Ising model on the centred square lattice, with J₁, J₂, W and h

The infinite centred square lattice consists of the integer points (x, y), of type A where x + y is even and B where it is odd, with metric R² = x² + y². Each site has a spin σ = ±1, and H = Σ J σᵢσⱼ + Σ W σᵢσⱼσₖ − Σ h σᵢ, counting each pair once, with couplings labelled by symmetry class. W acts on every image of the right triangle (0,0), (1,0), (0,1) (2 per site).

class | R² | example | pairs per site
1 | 1 | (0,0) to (1,0), A–B | 2
2 | 2 | (0,0) to (1,1), A–A | 1

Bound the ground-state energy per site, E₀, for (J₁, J₂, W, h) = (−3, 2, 1, 1), (8, 5, −1, 18) and (−4, 2, −1, 1).

With spatial averages M = ⟨σ⟩, C = ⟨σᵢσⱼ⟩ and T = ⟨σᵢσⱼσₖ⟩, the energy per site is E = 2J₁C₁ + J₂C₂ + 2WT − (1/2)hM_A − (1/2)hM_B. An inequality that holds in every state of a small cluster can be averaged over all the cluster's symmetry images. That makes it a linear constraint on these moments in any configuration, periodic or not. Below, a, b, c, … are the values on a cluster's sites, in order, and brackets give the classes of their pairs. Each step adds a constraint that the last optimum violates, and minimizes E again. The steps were picked from a wider search, with the final certificate known.

For (−3, 2, 1, 1), E = −(1/2)M_A − (1/2)M_B − 6C₁ + 2C₂ + 2T. Term by term, E ≥ −11 at the moments (M_A, M_B, C₁, C₂, T) = (1, 1, 1, −1, −1).
On the pair a (0,0), b (1,1) [types AA; in class 2], L₁ = ⟨(1−a)(1−b)⟩ = 1 − 2M_A + C₂ ≥ 0. It was −2 at the last optimum; now linear programming gives E ≥ −21/2 at (0, 1, 1, −1, −1).
On (0,0), (1,0) [types AB; in class 1], L₂ = ⟨(1+a)(1−b)⟩ = 1 + M_A − M_B − C₁ ≥ 0. It was −1; now E ≥ −10 at (0, 0, 1, −1, −1).
On the right triangle a (0,0), b (1,0), c (1,1) [types ABA; ab, bc in class 1; ac in 2], ⟨(a−b+c)²⟩ = 3 − 4C₁ + 2C₂ ≥ 1, as the sum is odd, so L₃ = 1 − 2C₁ + C₂ ≥ 0. It was −2; now E ≥ −7 at (1, 1, 1, 1, −1).
On (0,0), (1,0), (0,1) [types ABB], add these lines, whose means follow the arrows:
  −(b + c) → −2M_B
  −(ab + ac) → −2C₁
  2abc → 2T
Over 2³ states the least sum is −2, so L₄ = 1 − M_B − C₁ + T ≥ 0. It was −2; now E ≥ −6 at (1, −1, 1, 1, −1).
On the sites of L₂, L₅ = ⟨(1−a)(1+b)⟩ = 1 − M_A + M_B − C₁ ≥ 0. It was −2; now E ≥ −5 at (−1, −1, 1, 1, −1).
The certificate is E + 5 = 2L₃ + L₄ + (1/2)L₅ + (1/2)(1 − C₁) + (1 + T), in which no term is negative. From above, a search of periodic cells suggests σ = −1 everywhere. Per cell 0 of 4 and 0 of 2 pairs are antiparallel, which matches the optimum, so E₀ = −5.
Relative to the ordering energy (a uniformly random configuration’s energy minus this one’s), 5, the gap went 120%, 110%, 100%, 40%, 20%, 0, and dropping one constraint reopens it to 80% (L₃), 40% (L₄) or 20% (L₅). For general couplings the multipliers are J₂ on L₃, h on L₄, h/2 on L₅, (−4J₁ − 4J₂ − 3h)/2 on (1 − C₁) and 2W − h on (1 + T). Varying h alone, the proof holds for 0 ≤ h ≤ 4/3.

For (8, 5, −1, 18), E = −9M_A − 9M_B + 16C₁ + 5C₂ − 2T. With L₁ to L₅, E ≥ −32 at (0, 1, −1, −1, 1).
On the sites of L₂, L₆ = ⟨(1−a)(1−b)⟩ = 1 − M_A − M_B + C₁ ≥ 0. It was −1; now E ≥ −23 at (0, 0, −1, −1, 1).
On the sites of L₃, (a+b+c)² ≥ 1 gives L₇ = 1 + 2C₁ + C₂ ≥ 0. It was −2; now E ≥ −16 at (0, 1, 0, −1, 1).
On the sites of L₄, add:
  −(b + c) → −2M_B
  ab + ac → 2C₁
  −2abc → −2T
Over 2³ states the least sum is −2, so L₈ = 1 − M_B + C₁ − T ≥ 0. It was −1; now E ≥ −14 at (0, 1, 0, −1, 0).
The certificate is E + 14 = (5/4)L₁ + (13/2)L₆ + (15/4)L₇ + 2L₈ + (1/2)(1 − M_B). Take σ = −1 only at (0,0), with periods (2,0), (0,2) (4-site √2×√2 cell). Per cell 4 of 8 and 4 of 4 pairs are antiparallel, which matches the optimum, so E₀ = −14.
Relative to the ordering energy, 14, the gap went 129%, 64%, 14%, 0, and dropping one constraint reopens it to 14% (L₁), 93% (L₆), 50% (L₇) or 14% (L₈). As C₂ = −1 + (1/2)L₁ − L₆ + (1/2)L₇ + (1 − M_B), and C₂ ≥ −1 always, any configuration within ε of E₀ has −1 ≤ C₂ ≤ −1 + 2ε.

For (−4, 2, −1, 1), E = −(1/2)M_A − (1/2)M_B − 8C₁ + 2C₂ − 2T. With L₁ to L₈, E ≥ −9 at (1, 1, 1, 1, 1).
The certificate is E + 9 = (1/4)L₁ + (7/4)L₃ + (1/2)(1 − M_B) + (9/2)(1 − C₁) + 2(1 − T). Take σ = +1 everywhere. Per cell 0 of 4 and 0 of 2 pairs are antiparallel, which matches the optimum, so E₀ = −9.
Relative to the ordering energy, 9, dropping one constraint reopens the gap to 33% (L₃). Dropping just L₁ costs nothing. For general couplings the multipliers are h/4 on L₁, (4J₂ − h)/4 on L₃, h/2 on (1 − M_B), (h − 4J₁ − 4J₂)/2 on (1 − C₁) and −2W on (1 − T). Varying h alone, the proof holds for 0 ≤ h ≤ 8.

The searches whose results were kept took 0.4 s.